Exactly solvable pieces for the spin-1/2 Heisenberg model on a bond-depleted face-centred cubic lattice, J = (1/4, 1/4, 1, 1)

Spins 1/2 sit on an infinite face-centred cubic lattice with 1/8 of its bonds removed. Its 3D cell has four sites (A1, A2, B, C), and B(0,−1,0) is B shifted by (0,−1,0) cells. Each cell's 21 bonds form four symmetry classes:
class 1, J₁ = 1/4: A1–B, A1–B(0,−1,0), A1–B(1,−1,0), A2–B, A2–B(−1,0,0), A2–B(0,−1,0) (making sheets)
class 2, J₂ = 1/4: A1–C, A1–C(1,0,0), A1–C(1,−1,0), A2–C(0,0,1), A2–C(1,0,1), A2–C(0,1,1) (making sheets)
class 3, J₃ = 1: A1–A1(1,0,0), A1–A1(0,1,0), A1–A1(1,−1,0), A2–A2(1,0,0), A2–A2(0,1,0), A2–A2(1,−1,0) (making sheets)
class 4, J₄ = 1: B–B(1,0,0), B–B(0,1,0), B–B(1,−1,0) (making sheets)
H = Σ J Sᵢ·Sⱼ counts each bond once, with ħ = 1. Bound the ground-state energy per site, e.

Decimal bounds are rounded outwards (lower ones down, upper ones up). Gaps and percentages come from the printed numbers.

Let cₖ be the mean of ⟨S·S⟩ over class k. The classes have 3/2, 3/2, 3/2 and 3/4 bonds per site, so e = (3/8)c₁ + (3/8)c₂ + (3/2)c₃ + (3/4)c₄. An operator inequality on a small piece, averaged over its symmetry copies, constrains c₁, c₂, c₃ and c₄ in any state. Minimizing e under such constraints gives a lower bound. A piece's sites are numbered as listed, and a sum of spins shares its letter with its quantum number.

Single bonds allow −3/4 ≤ c₁, c₂, c₃, c₄ ≤ 1/4, so e ≥ −9/4, with the optimum c = (−3/4, −3/4, −3/4, −3/4).

Stars.
(a) On the six-arm star {B, B(1,0,0), B(−1,0,0), B(0,1,0), B(0,−1,0), B(1,−1,0), B(−1,1,0)}, K = S₂+…+S₇ and T = S₁+K give S₁·K = (1/2)T(T+1) − (1/2)K(K+1) − 3/8, with minimum −2 at (K, T) = (3, 5/2) (next −3/2 at (2, 3/2), then −1 at (1, 1/2)). Its six bonds of class 4 give 6c₄ ≥ −2, which the last optimum's −9/2 violates.
(b) On the nine-arm star {A1, B, A1(1,0,0), A1(−1,0,0), A1(0,1,0), A1(0,−1,0), B(0,−1,0), A1(1,−1,0), A1(−1,1,0), B(1,−1,0)}, K = S₂+…+S₁₀ and T = S₁+K give S₁·K = (1/2)T(T+1) − (1/2)K(K+1) − 3/8, with minimum −11/4 at (K, T) = (9/2, 4) (next −9/4 at (7/2, 3), then −7/4 at (5/2, 2)). Its bonds 1–2, 1–7, 1–10 (class 1) and 1–3, 1–4, 1–5, 1–6, 1–8, 1–9 (class 3) give 3c₁ + 6c₃ ≥ −11/4, which the last optimum's −27/4 violates.
(c) The nine-arm star {A1, C, A1(1,0,0), A1(−1,0,0), A1(0,1,0), A1(0,−1,0), C(1,0,0), A1(1,−1,0), A1(−1,1,0), C(1,−1,0)} has the levels of (b). Its bonds 1–2, 1–7, 1–10 (class 2) and 1–3, 1–4, 1–5, 1–6, 1–8, 1–9 (class 3) give 3c₂ + 6c₃ ≥ −11/4, which the last optimum's −27/4 violates.
By (a), (b) and (c), e = (1/8)(6c₄) + (1/8)(3c₁ + 6c₃) + (1/8)(3c₂ + 6c₃) ≥ −1/4 − 11/32 − 11/32 = −15/16, now at c = (−1/4, −1/4, −1/3, −1/3).

Simplices.
(d) On the triangle {A1, B, A1(0,1,0)}, T = S₁+S₂+S₃ gives S₁·S₂ + S₁·S₃ + S₂·S₃ = (1/2)T(T+1) − 9/8, with minimum −3/4 at T = 1/2 (next 3/4 at 3/2). Its bonds 1–2, 2–3 (class 1) and 1–3 (class 3) give 2c₁ + c₃ ≥ −3/4, which the last optimum's −5/6 violates.
(e) The triangle {A1, A1(1,0,0), A1(1,−1,0)} has the levels of (d). Its three bonds of class 3 give 3c₃ ≥ −3/4, which the last optimum's −1 violates.
(f) The triangle {B, B(1,0,0), B(0,1,0)} has the levels of (d). Its three bonds of class 4 give 3c₄ ≥ −3/4, which the last optimum's −1 violates.
(g) The triangle {A1, C, A1(−1,0,0)} has the levels of (d). Its bonds 1–2, 2–3 (class 2) and 1–3 (class 3) give 2c₂ + c₃ ≥ −3/4, which the last optimum's −5/6 violates.
By (d), (e), (f) and (g), e = (3/16)(2c₁ + c₃) + (3/8)(3c₃) + (1/4)(3c₄) + (3/16)(2c₂ + c₃) ≥ −9/64 − 9/32 − 3/16 − 9/64 = −3/4, now at c = (−1/4, −1/4, −1/4, −1/4).

Complete multipartite pieces gain nothing, as c = (−1/4, −1/4, −1/4, −1/4) still satisfies all 19 inequalities kept for these pieces, which aren't listed here.

Pieces with weighted inner bonds.
(h) On the three-triangle windmill {A1, A1(1,0,0), A1(0,1,0), A1(−1,0,0), A1(−1,1,0), A1(0,−1,0), A1(1,−1,0)}, K = S₂+S₃, L = S₄+S₅, M = S₆+S₇, N = K+L+M and T = S₁+N give 2S₁·N + S₆·S₇ + S₄·S₅ + S₂·S₃ = T(T+1) − N(N+1) + (1/2)M(M+1) + (1/2)L(L+1) + (1/2)K(K+1) − 3, with minimum −13/4 at (K, L, M, N, T) = (0, 0, 1, 1, 1/2), (0, 1, 1, 2, 3/2) and (1, 1, 1, 3, 5/2) (next −9/4), up to swapping like groups of sites. Its nine bonds of class 3, counted with their weights, give 15c₃ ≥ −13/4, which the last optimum's −15/4 violates.
(i) The three-triangle windmill {B, B(1,0,0), B(0,1,0), B(−1,0,0), B(−1,1,0), B(0,−1,0), B(1,−1,0)} has the levels of (h). Its nine bonds of class 4, counted with their weights, give 15c₄ ≥ −13/4, which the last optimum's −15/4 violates.
(j) On the 7-site piece {B, A1, A1(0,1,0), A1(−1,1,0), A2, A2(1,0,0), A2(0,1,0)}, K = S₂+S₃+S₄, L = S₅+S₆+S₇, M = K+L and T = S₁+M give 3S₁·M + S₅·S₆ + S₅·S₇ + S₆·S₇ + S₂·S₃ + S₂·S₄ + S₃·S₄ = (3/2)T(T+1) − (3/2)M(M+1) + (1/2)L(L+1) + (1/2)K(K+1) − 27/8, with minimum −9/2 at (K, L, M, T) = (1/2, 1/2, 1, 1/2), (1/2, 3/2, 2, 3/2) and (3/2, 3/2, 3, 5/2) (next −3 at (1/2, 3/2, 1, 1/2) and (3/2, 3/2, 2, 3/2)), up to swapping like groups of sites. Its six class-1 and six class-3 bonds, counted with their weights, give 18c₁ + 6c₃ ≥ −9/2, which the last optimum's −6 violates.
(k) The 7-site piece {C, A1, A1(−1,0,0), A1(−1,1,0), A2(0,0,−1), A2(−1,0,−1), A2(0,−1,−1)} has the levels of (j). Its six class-2 and six class-3 bonds, counted with their weights, give 18c₂ + 6c₃ ≥ −9/2, which the last optimum's −6 violates.
By (h), (i), (j) and (k), e = (1/12)(15c₃) + (1/20)(15c₄) + (1/48)(18c₁ + 6c₃) + (1/48)(18c₂ + 6c₃) ≥ −13/48 − 13/80 − 3/32 − 3/32 = −149/240, now at c = (−8/45, −8/45, −13/60, −13/60).

Trial states give upper bounds.
Point the spins in a plane, with A1 at 0°, A2 at 135°, B at 135°, C at 135°, and turn them by 225°, 135° and 0° per cell along the three axes. Then c₁ = (1/12)cos 0° + (1/6)cos 135°, c₂ = (1/12)cos 0° + (1/6)cos 135°, c₃ = (1/12)cos 90° + (1/6)cos 135° and c₄ = (1/12)cos 90° + (1/6)cos 135°, so e ≤ −0.2910.
Put B down and A1, A2 and C up, reversing with each step along the first or third axis. Then 4 of 6, 4 of 6, 4 of 6 and 2 of 3 bonds are antiparallel, so c = (−1/12, −1/12, −1/12, −1/12) and e ≤ −1/4 = −0.25.
On each antiparallel bond of class 3 or 4, with i up and j down, now apply exp(−2iθ SˣᵢSʸⱼ), and write s = sin θ, u = cos θ. These gates commute, and a partner of spin S shortens a site's mean spin by u^(2S). Summing 2S over a site's partners gives m = 4 (A1, A2, B) and 0 (C). With g = uᵐ⁻¹, a gated bond's ⟨S·S⟩ is multiplied by gᵢgⱼ + s(gᵢ + gⱼ), and any other's by u^(2S) for each partner that its ends don't share:
  c₁ = −(1/12)u⁸
  c₂ = −(1/12)u⁴
  c₃ = (1/12)u⁴ − (1/6)u⁶ − (1/3)su³
  c₄ = (1/12)u⁴ − (1/6)u⁶ − (1/3)su³
At s = 0.3, c ≈ (−0.0571, −0.0690, −0.1434, −0.1434) and e ≤ −0.3699.
Or isolate the bonds {A1, A1(0,1,0)}, {A2, A2(0,1,0)} and {B, B(0,1,0)}, repeated by (1,0,0), (1,−2,0) and (0,1,1), and leave the other two spins unpolarized. Rotation-averaged ground states make all other bonds vanish. So e ≤ (−3 × 3/4)/8 = −9/32 = −0.28125.

Each row keeps the pieces above it, except in the last column. Gaps run from the exact fractions above to the −0.3699 of the gated state, relative to its magnitude.
pieces added | inequalities kept for these pieces (the strongest for each left side) | e ≥ | gap | e ≥ from these and single bonds
single bonds | 8 | −2.2500 | 508% | −2.2500
stars | 28 | −0.9375 | 153% | −0.9375
simplices | 8 | −0.7500 | 103% | −0.7500
complete multipartite pieces | 19 | −0.7500 | 103% | −1.2188
pieces with weighted inner bonds | 311 | −0.6209 | 68% | −0.6209
The last column also rests on:
  4c₃ ≥ −2, from equal weights on the square {A1, A1(1,0,0), A1(0,1,0), A1(1,−1,0)} (opposite corners first)
  4c₄ ≥ −2, from equal weights on the square {B, B(1,0,0), B(0,1,0), B(1,−1,0)} (opposite corners first)
  2c₂ + 4c₃ ≥ −5/2, from equal weights on the complete bipartite graph of 2 + 3 sites {A1, A1(1,0,0), A1(0,1,0), C(1,0,0), A1(1,−1,0)}
  4c₁ + 3c₃ + c₄ ≥ −2, from equal weights on the square pyramid {A1, B, A1(1,0,0), A1(0,1,0), B(1,−1,0)}
  for complete multipartite pieces, e = (15/128)(4c₃) + (21/128)(4c₄) + (3/16)(2c₂ + 4c₃) + (3/32)(4c₁ + 3c₃ + c₄) ≥ −15/64 − 21/64 − 15/32 − 3/16 = −39/32
Of the inequalities kept in all rows together, 351 aren't printed above, as no bound in the table needs them.

So −0.6209 ≤ e ≤ −0.3699. The gated state leaves slack 1.0990 in (h), 1.0990 in (i), 2.6118 in (j) and 2.3976 in (k). Multiplied by 1/12, 1/20, 1/48 and 1/48, that is 36%, 22%, 22% and 20% of the gap of 0.2510. With e ≤ −0.3699, single bonds and the lettered inequalities force c₁ ≥ −0.245; c₂ ≥ −0.245; −0.217 ≤ c₃ ≤ −0.015; −0.217 ≤ c₄ ≤ 0.118.